Casimir bounds for a Heisenberg magnet in a field on an infinite zigzag ladder

Site i has spin sᵢ and spin vector Sᵢ (ħ = 1). H is the sum of h over all shifts of the site numbers by multiples of 2. Enclose the ground-state energy per cell, e₀, for
  (a) h = 2S₁·S₂ + S₁·S₃ + 2S₂·S₃ + 2S₂·S₄ − 8(S₁ᶻ + S₂ᶻ), with all spins 1
  (b) h = 2S₁·S₂ + S₁·S₃ + S₂·S₃ + S₂·S₄ − (S₁ᶻ + S₂ᶻ), with all spins 1/2

Bounds are rounded outwards (lower ones down, upper ones up). Percentages come from the rounded numbers as printed.

(a) Giving each term its own lowest eigenvalue, e₀ ≥ −30. Larger blocks can do better, and the addition of angular momenta solves some of them. Translates of a term count as the same term.

Two groups of sites whose spins add up to p and q have, at total spin S, a scalar product of at least [S(S+1) − p(p+1) − q(q+1)]/2. When a block's field μ equals one of its allowed values of S, S(S+1)/2 − μS is least there. Allowing single bonds to take shares of the field, write h as the sum of the left sides in
  S₃·S₁ − 2(S₁ + S₃)ᶻ ≥ (6 − 2·2)/2 − 4 = −3
  2[S₃·S₂ − (S₂ + S₃)ᶻ] ≥ 2[(2 − 2·2)/2 − 1] = −4
  2[S₁·S₂ − (S₁ + S₂)ᶻ] ≥ −4
  2[S₄·S₂ − (S₂ + S₄)ᶻ] ≥ −4
The shared terms add up: −1·4 − 2 − 2 = −8 for S₁ᶻ; −2 − 2 − 2·2 = −8 for S₂ᶻ. So e₀ ≥ −15. Allowing stars (a site with some of its neighbours) gains nothing.

Over all pairs of a group with total spin S, Σ Sᵢ·Sⱼ = [S(S+1) − Σ sᵢ(sᵢ+1)]/2. Allowing fully connected groups, write h as the sum of the left sides in
  S₃·S₁ − 2(S₁ + S₃)ᶻ ≥ −3
  2[S₂·S₃ + S₂·S₄ + S₃·S₄ − 2(S₂ + S₃ + S₄)ᶻ] ≥ 2[(6 − 3·2)/2 − 4] = −8
Here −1·4 − 2·2 = −8 for S₁ᶻ; −2·4 = −8 for S₂ᶻ. So e₀ ≥ −11. Allowing bipartite blocks (two groups with every bond between them) gains nothing.

For an upper bound, take the state, repeated every four sites, with
  S₄ and S₂ + S₅ (spin 2) coupled to spin 2 up, with scalar product −1 and ⟨S₂ᶻ⟩ = ⟨S₅ᶻ⟩ = 5/6, ⟨S₄ᶻ⟩ = 1/3
  S₃ᶻ = 1
In a group of sites at its largest spin p, Sᵢ acts as sᵢ/p times the group's spin, and an inner bond gives sᵢsⱼ. The moments follow from a rule: if spins p and q are coupled to total spin S with Sᶻ = S, the first has the mean z component [S(S+1) + p(p+1) − q(q+1)]/(2S + 2). A bond between separate factors of the state gives ⟨Sᵢᶻ⟩⟨Sⱼᶻ⟩. Two cells give e₀ ≤ [2·(5/6)·(5/6) + 5/6 + 2·(5/6) + 2·(−1/2) + 2·(1/3) + 5/6 + 2·(−1/2) + 2·(1/3)·(5/6) − 8·3]/2 = −361/36 ≤ −10.0277.

Hence −11 ≤ e₀ ≤ −10.0277, a gap of 9.7% of the trial energy's depth below the spectrum's mean (at 0). A ring of 8 sites gives −10.594 (uncertified).

(b) Term by term, e₀ ≥ −19/4.

If the spins of two groups of sites add up to p ≥ q, the scalar product of their spin vectors is at least −q(p + 1). Allowing single bonds to take shares of the field, write h as the sum of the left sides in
  S₃·S₁ ≥ −(1/2)·(3/2) = −3/4
  S₃·S₂ ≥ −3/4
  S₁·S₂ ≥ −3/4
  S₁·S₂ − (S₁ + S₂)ᶻ ≥ (2 − 2·(3/4))/2 − 1 = −3/4
  S₄·S₂ ≥ −3/4
Here 1 + 1 = 2 for S₁·S₂. So e₀ ≥ −15/4 = −3.75.

Allowing stars, write h as the sum of the left sides in
  S₁·S₂ − (S₁ + S₂)ᶻ ≥ −3/4
  (1/2)S₃·(S₁ + S₂ + S₄ + S₅) ≥ −(1/2)·(1/2)·3 = −3/4
  (1/2)S₄·(S₂ + S₃ + S₅ + S₆) ≥ −3/4
Here 1 + 1/2 + 1/2 = 2 for S₁·S₂; (1/2)·2 = 1 for S₁·S₃, S₂·S₄; 1/2 + 1/2 = 1 for S₂·S₃. So e₀ ≥ −9/4 = −2.25.

Allowing fully connected groups, write h as the sum of the left sides in
  (1/2)[S₁·S₂ − (S₁ + S₂)ᶻ] ≥ (1/2)[(2 − 2·(3/4))/2 − 1] = −3/8
  (1/18)S₃·(S₁ + S₄ + S₅) ≥ −(1/18)·(1/2)·(5/2) = −5/72
  (4/9)S₄·(S₂ + S₃ + S₆) ≥ −(4/9)·(1/2)·(5/2) = −5/9
  (7/9)[S₁·S₂ + S₁·S₃ + S₂·S₃] ≥ (7/9)(3/4 − 3·(3/4))/2 = −7/12
  (1/9)[S₁·S₂ + S₁·S₃ + S₂·S₃ − (3/2)(S₁ + S₂ + S₃)ᶻ] ≥ (1/9)[(15/4 − 3·(3/4))/2 − 9/4] = −1/6
  (1/9)[S₂·S₃ + S₂·S₄ + S₃·S₄ − (3/2)(S₂ + S₃ + S₄)ᶻ] ≥ −1/6
Here 1/2 + 1/18 + 4/9 + 7/9 + 1/9 + 1/9 = 2 for S₁·S₂; −1/2 − (1/9)·3 − (1/9)·(3/2) = −1 for S₁ᶻ; −1/2 − (1/9)·(3/2) − (1/9)·3 = −1 for S₂ᶻ; (1/18)·2 + 7/9 + 1/9 = 1 for S₁·S₃; (4/9)·2 + 1/9 = 1 for S₂·S₄; 7/9 + 1/9 + 1/9 = 1 for S₂·S₃. So e₀ ≥ −23/12 ≥ −1.9167.

Allowing bipartite blocks, write h as the sum of the left sides in
  (1/2)[S₁·S₂ + S₁·S₃ + S₂·S₃] ≥ (1/2)(3/4 − 3·(3/4))/2 = −3/8
  (1/2)[S₂·S₃ + S₂·S₄ + S₃·S₄] ≥ −3/8
  (1/2)[(S₁ + S₄)·(S₂ + S₃) − (S₁ + S₂ + S₃ + S₄)ᶻ] ≥ (1/2)[(2 − 2·2)/2 − 1] = −1
Here 1/2 + 1/2 + (1/2)·2 = 2 for S₁·S₂; 1/2 + 1/2 = 1 for S₁·S₃, S₂·S₃, S₂·S₄; −(1/2)·2 = −1 for S₁ᶻ, S₂ᶻ. So e₀ ≥ −7/4 = −1.75.

For an upper bound, take the state, repeated every two sites, with
  the singlet S₁·S₂ = −3/4
This gives ⟨h⟩ = 2·(−3/4) = −3/2 = −1.5.

Hence −1.75 ≤ e₀ ≤ −1.5, a gap of 17% of the trial energy's depth below the spectrum's mean (at 0). A ring of 12 sites gives −1.573.